Certifying the spin gap of a C₁₀H₁₀ anion with one square in the Pariser–Parr–Pople model

The neutral parent is C₁₀H₁₀, with the SMILES [CH2]C=CC1=CC(C=C[CH2])=C1. Its 10 carbons, numbered in that order, have one π orbital each, and the 10 bonds are 1–2–…–9, 4–10 and 6–10. The Hamiltonian is H = −t Σ hᵢⱼ + U Σ nᵢ↑nᵢ↓ + Σ Vᵢⱼ(nᵢ − 1)(nⱼ − 1), where hᵢⱼ = Σσ (c†ᵢσ cⱼσ + h.c.) hops along a bond. Here t = 2.4 eV and U = 11.26 eV. The geometry is idealized as flat, with bonds of 1.4 Å, regular rings, radial bonds from the rings and 120° angles in the chains; 1–2–3–4, 2–3–4–5, 10–6–7–8 and 6–7–8–9 are trans. The last sum has each pair of atoms once. At r Å apart, Vᵢⱼ is Ohno's form U/√(1 + (Ur/14.4)²) rounded to 0.01 eV, which at the shortest distances gives 7.59 eV at 1.40 Å, 6.11 eV at 1.98 Å and 5.25 eV at 2.425 Å.

For 11 π electrons in this finite lattice model, E(S) is the lowest energy with total spin S. Which spin lies lowest, and by how much?

Bounds are rounded outwards (lower ones down, upper ones up). Gaps and percentages come from the rounded numbers.

The Hückel levels are ±5.527, ±3.883, ±3.127, ±1.483 and 0 (twice) eV, so 11 free electrons leave an open shell, with three in the two orbitals at 0 eV. That level is spanned by |1⟩ − |3⟩ + |5⟩ − |7⟩ + |9⟩ and |5⟩ − |10⟩. The table has the first four of the five possible spins.

S | multiplets | free electrons | E(S) ≤ (Lanczos vector)
1/2 | 27,720 | −28.04 | −11.197
3/2 | 19,800 | −26.56 | −10.098
5/2 | 4,950 | −21.95 | −6.439
7/2 | 440 | −14.94 | −1.269

The trial states suggest Δ = E(3/2) − E(1/2) ≈ 1.099 eV, but a positive lower bound on Δ needs a lower bound on E(3/2) above −11.197 eV. We minimize ⟨H⟩ over moments for which ⟨A†B⟩ is a positive semidefinite matrix, and verify the dual solution in interval arithmetic. The sector enters as ⟨A†Z⟩ = 0 for Z = Σnᵢ − 11 and the total Sᶻ − S and S⁺, which annihilate a multiplet's top state. Moments are averaged over the symmetry (1↔9, 2↔8, 3↔7, 4↔6, 5↔10). Rung 0 draws A and B from 1, cᵢσ, nᵢ, nᵢ↑nᵢ↓, cᵢ↑cᵢ↓ and the spins Sᵢ, and each later rung adds a family, all together with adjoints, spin-rotated images and i ↔ j.

rung | added | moments | seconds | E(1/2) ≥ | E(3/2) ≥ | Δ ≥ | Δ ≤
0 | – | 325 and 325 | 0.5 | −18.546 | −17.179 | −5.982 | 8.448
1 | nᵢ↓cᵢ↑ on the 10 atoms | 465 and 465 | 0.7 | −15.315 | −13.911 | −2.714 | 5.217
2 | c†ᵢσ cⱼσ′ and cᵢσ cⱼσ′ on the 10 bonds | 1221 and 1221 | 7.5 | −13.064 | −11.399 | −0.202 | 2.966
3 | Sᶻᵢcⱼ↑ + S⁻ᵢcⱼ↓ on the 10 bonds | 1683 and 1683 | 11 | −12.506 | −11.159 | 0.038 | 2.408
4 | nᵢcⱼ↑ on the 10 bonds | 2427 and 2427 | 26 | −12.155 | −10.808 | 0.389 | 2.057
5 | c†ⱼ↓cᵢ↑cᵢ↓ on the 10 bonds | 3423 and 3423 | 57 | −12.011 | −10.692 | 0.505 | 1.913

Rung 3 is the first to prove Δ > 0, and the last bracket is 128% as wide as the expected gap. For the other spins, rung 1 without the condition on S⁺ gives E(S) ≥ −10.236 eV for all S ≥ 5/2. So the ground state is a doublet, and these bounds put every other spin at least 0.505 eV higher. The differences of each rung's two lower bounds, 1.404, 1.665, 1.347, 1.347 and 1.319 eV from rung 1 on, are only estimates. At rung 3, a rotation-invariant mixture with only ⟨S²⟩ ≥ 15/4 has 767 moments and gives E(3/2) ≥ −12.666 eV, a loss of 1.507 eV. Keeping Sᶻ = 3/2 but dropping the condition on S⁺ gives −11.160 eV, a loss of 0.001 eV.

Some uncertified moments at rung 5, beside the symmetry-averaged trial states', are:

moment | S = 1/2, optimum | S = 1/2, trial | S = 3/2, optimum | S = 3/2, trial
⟨Sᶻ₁⟩ | 0.034 | −0.007 | 0.238 | 0.240
⟨Sᶻ₂⟩ | −0.001 | −0.001 | 0.014 | −0.016
⟨Sᶻ₃⟩ | 0.028 | 0.0004 | 0.141 | 0.162
⟨Sᶻ₄⟩ | −0.010 | −0.019 | 0.076 | 0.063
⟨Sᶻ₅⟩ | 0.200 | 0.276 | 0.281 | 0.300
⟨h₁₂⟩ | 1.492 | 1.591 | 1.259 | 1.330
⟨h₂₃⟩ | 1.086 | 0.992 | 1.212 | 1.197
⟨h₃₄⟩ | 1.194 | 1.277 | 1.018 | 1.017
⟨h₄₅⟩ | 0.891 | 0.867 | 0.889 | 0.887
⟨h₄,₁₀⟩ | 0.893 | 0.869 | 0.886 | 0.885
electrons per orbital at −3.127 | 1.963 | 1.961 | 1.947 | 1.948
electrons per orbital at −1.483 | 1.908 | 1.929 | 1.840 | 1.929
electrons per orbital at 0.000 | 1.369 | 1.426 | 1.049 | 1.013
electrons per orbital at 1.483 | 0.281 | 0.152 | 0.942 | 0.984
electrons per orbital at 3.127 | 0.075 | 0.074 | 0.129 | 0.082

For the plain Hubbard model on the same graph, in units of t, the first rungs give these lower bounds on Δ.

model | E(1/2) ≤ | E(3/2) ≤ | difference | rung 1 | rung 2 | rung 3 | rung 4
Hubbard, U = 1t | −8.939 | −8.469 | 0.470 | 0.335 | 0.368 | 0.412 | 0.429
Hubbard, U = 2t | −6.539 | −6.163 | 0.376 | −0.057 | 0.072 | 0.201 | 0.238
Hubbard, U = 4t | −2.599 | −2.332 | 0.267 | −0.729 | −0.434 | −0.145 | −0.071